Critical couplings of the tail 1/r⁴ + 1/r⁸ outside a hard core, from Birman–Schwinger traces

In the continuum in three dimensions, H = −∇² − g v(r) (ħ = 1, mass ½), with v(r) = 1/r⁴ + 1/r⁸ outside a hard core at r = 1, where the wavefunction vanishes. Bound states with ℓ = 0 appear at couplings g₁ < g₂ < …. Bound the first two from the sums Tₙ = Σⱼ gⱼ⁻ⁿ, then repeat for ℓ = 1 and for ℓ = 2.

Bounds are rounded outwards (lower ones down, upper ones up). Percentages come from the printed numbers.

At zero energy the decaying radial function is f/r, with f″ = −g v f and f(∞) = 1. It fits the core when the Jost function D(g) = f(1) vanishes. In f = Σ(−g)ⁿfₙ, with f₀ = 1, the step from v fₙ to fₙ₊₁ turns r^(−p) into r^(2−p)/((p − 2)(p − 1)). With D = Σ(−g)ⁿdₙ:

v f₀ = 1/r⁴ + 1/r⁸
f₁ = 1/(6r²) + 1/(42r⁶)
d₁ = 1/6 + 1/42 = 4/21 ≈ 0.1904762
v f₁ = 1/(6r⁶) + 4/(21r¹⁰) + 1/(42r¹⁴)
f₂ = 1/(120r⁴) + 1/(378r⁸) + 1/(6552r¹²)
d₂ = 1/120 + 1/378 + 1/6552 = 547/49140 ≈ 0.01113146
v f₂ = 1/(120r⁸) + 83/(7560r¹²) + 55/(19656r¹⁶) + 1/(6552r²⁰)
f₃ = 1/(5040r⁶) + 83/(831600r¹⁰) + 11/(825552r¹⁴) + 1/(2240784r¹⁸)
d₃ = 1/5040 + 83/831600 + 11/825552 + 1/2240784 = 28037/89864775 ≈ 0.0003119910
d₄ ≈ 5.116858×10⁻⁶, d₅ ≈ 5.501901×10⁻⁸, d₆ ≈ 4.175473×10⁻¹⁰

Decimals are shown rounded, and later steps use unrounded values. D is the determinant Π(1 − g/gⱼ) of a positive kernel, so T₁ = d₁, T₂ = d₁T₁ − 2d₂, and so on by Newton's identities:

T₂ = 16/441 − 547/24570 = 2411/171990 ≈ 0.01401826
T₃ = 4822/1805895 − 547/257985 + 28037/29954925 = 934672/629053425 ≈ 0.001485839
T₄ ≈ 0.0002830169 − 0.0001560437 + 0.0000594269 − 0.0000204674 ≈ 0.0001659327
T₅ ≈ 0.00001874069, T₆ ≈ 2.122396×10⁻⁶

Positivity means Tₙ^(−1/n) < g₁ < Tₙ₋₁/Tₙ. By Bonferroni's inequalities, the first zero of D cut off at order n is a lower bound for odd n and an upper one for even n. A validated node count gives 8.821708 < g₁ < 8.821709, and brackets give each printed bound's relative error, from the middle of that interval.

n | Tₙ^(−1/n) | Tₙ₋₁/Tₙ | zero at order n
1 | 5.25 (40%) | none | 5.25 (40%)
2 | 8.44 (4.3%) | 13.59 (54%) | none
3 | 8.763 (0.67%) | 9.44 (7.0%) | 8.40 (4.8%)
4 | 8.810 (0.13%) | 8.96 (1.6%) | 8.875 (0.60%)
5 | 8.8194 (0.026%) | 8.855 (0.38%) | 8.8182 (0.040%)
6 | 8.82122 (0.0055%) | 8.8300 (0.094%) | 8.82189 (0.0021%)

Four traces also define a 2×2 Ritz problem, (T₁ − gT₂)(T₃ − gT₄) = (T₂ − gT₃)², or g² − 91.04827g + 730.8073 = 0. Its roots G₁ ≈ 8.8957 and G₂ ≈ 82.153 give g₁ ≤ 8.896, 1.9 times closer than T₃/T₄, and g₂ ≤ 82.2. Taking G₂⁻⁴ ≈ 2.20×10⁻⁸ out of T₄ raises that trace's bound from 8.81083 to g₁ ≥ 8.81112, which removes 2.7% of its error. Taking G₁⁻² ≈ 0.012637 out of T₂ gives g₂ ≥ 26.9, which is 20% below the node count's g₂ ≈ 33.633.

For ℓ = 1, the divisor is (p − 2)(p + 1):
v f₀ = 1/r⁴ + 1/r⁸
f₁ = 1/(10r²) + 1/(54r⁶)
d₁ = 1/10 + 1/54 = 16/135 ≈ 0.1185185
v f₁ = 1/(10r⁶) + 16/(135r¹⁰) + 1/(54r¹⁴)
f₂ = 1/(280r⁴) + 2/(1485r⁸) + 1/(9720r¹²)
d₂ = 1/280 + 2/1485 + 1/9720 = 1879/374220 ≈ 0.005021111
v f₂ = 1/(280r⁸) + 409/(83160r¹²) + 31/(21384r¹⁶) + 1/(9720r²⁰)
f₃ = 1/(15120r⁶) + 409/(10810800r¹⁰) + 31/(5089392r¹⁴) + 1/(3674160r¹⁸)
d₃ = 1/15120 + 409/10810800 + 31/5089392 + 1/3674160 = 307964/2791213425 ≈ 0.0001103334
d₄ ≈ 1.487914×10⁻⁶
T₂ = 256/18225 − 1879/187110 = 11239/2806650 ≈ 0.004004418
T₃ = 89912/189448875 − 7516/12629925 + 307964/930404475 ≈ 0.0002105032
T₄ ≈ 0.00002494853 − 0.00002010663 + 0.00001307655 − 5.951655×10⁻⁶ ≈ 0.00001196680
Then g² − 159.4435g + 2470.080 = 0, so 17.003 ≤ g₁ ≤ 17.39 and, from T₂, 37.8 ≤ g₂ ≤ 142.1.

For ℓ = 2, the divisor is (p − 2)(p + 3):
v f₀ = 1/r⁴ + 1/r⁸
f₁ = 1/(14r²) + 1/(66r⁶)
d₁ = 1/14 + 1/66 = 20/231 ≈ 0.08658009
v f₁ = 1/(14r⁶) + 20/(231r¹⁰) + 1/(66r¹⁴)
f₂ = 1/(504r⁴) + 5/(6006r⁸) + 1/(13464r¹²)
d₂ = 1/504 + 5/6006 + 1/13464 = 23/7956 ≈ 0.002890900
v f₂ = 1/(504r⁸) + 29/(10296r¹²) + 101/(111384r¹⁶) + 1/(13464r²⁰)
f₃ = 1/(33264r⁶) + 29/(1544400r¹⁰) + 101/(29628144r¹⁴) + 1/(5574096r¹⁸)
d₃ = 1/33264 + 29/1544400 + 101/29628144 + 1/5574096 = 25007/476974575 ≈ 0.00005242837
d₄ ≈ 6.019403×10⁻⁷
T₂ = 400/53361 − 23/3978 = 40433/23585562 ≈ 0.001714311
T₃ = 404330/2724132411 − 115/459459 + 25007/158991525 ≈ 0.00005541598
T₄ ≈ 4.7979206×10⁻⁶ − 4.9559030×10⁻⁶ + 4.5392529×10⁻⁶ − 2.4077611×10⁻⁶ ≈ 1.973509×10⁻⁶
Then g² − 242.9444g + 5953.197 = 0, so 26.68 ≤ g₁ ≤ 27.66 and, from T₃, 49.7 ≤ g₂ ≤ 216.

In these two cases node counts give g₁ ≈ 17.062 and 26.850, and g₂ ≈ 50.274 and 68.775, so g₂/g₁ goes from 3.81 to 2.95 and 2.56. Bargmann's 1/T₁ now falls short of g₁ by 51% and 57%, and T₂^(−1/2) by 7.4% and 10%. These intervals don't order the second ℓ = 0 level and the first ℓ = 2 level, which the node count puts at g ≈ 33.633 and 26.850.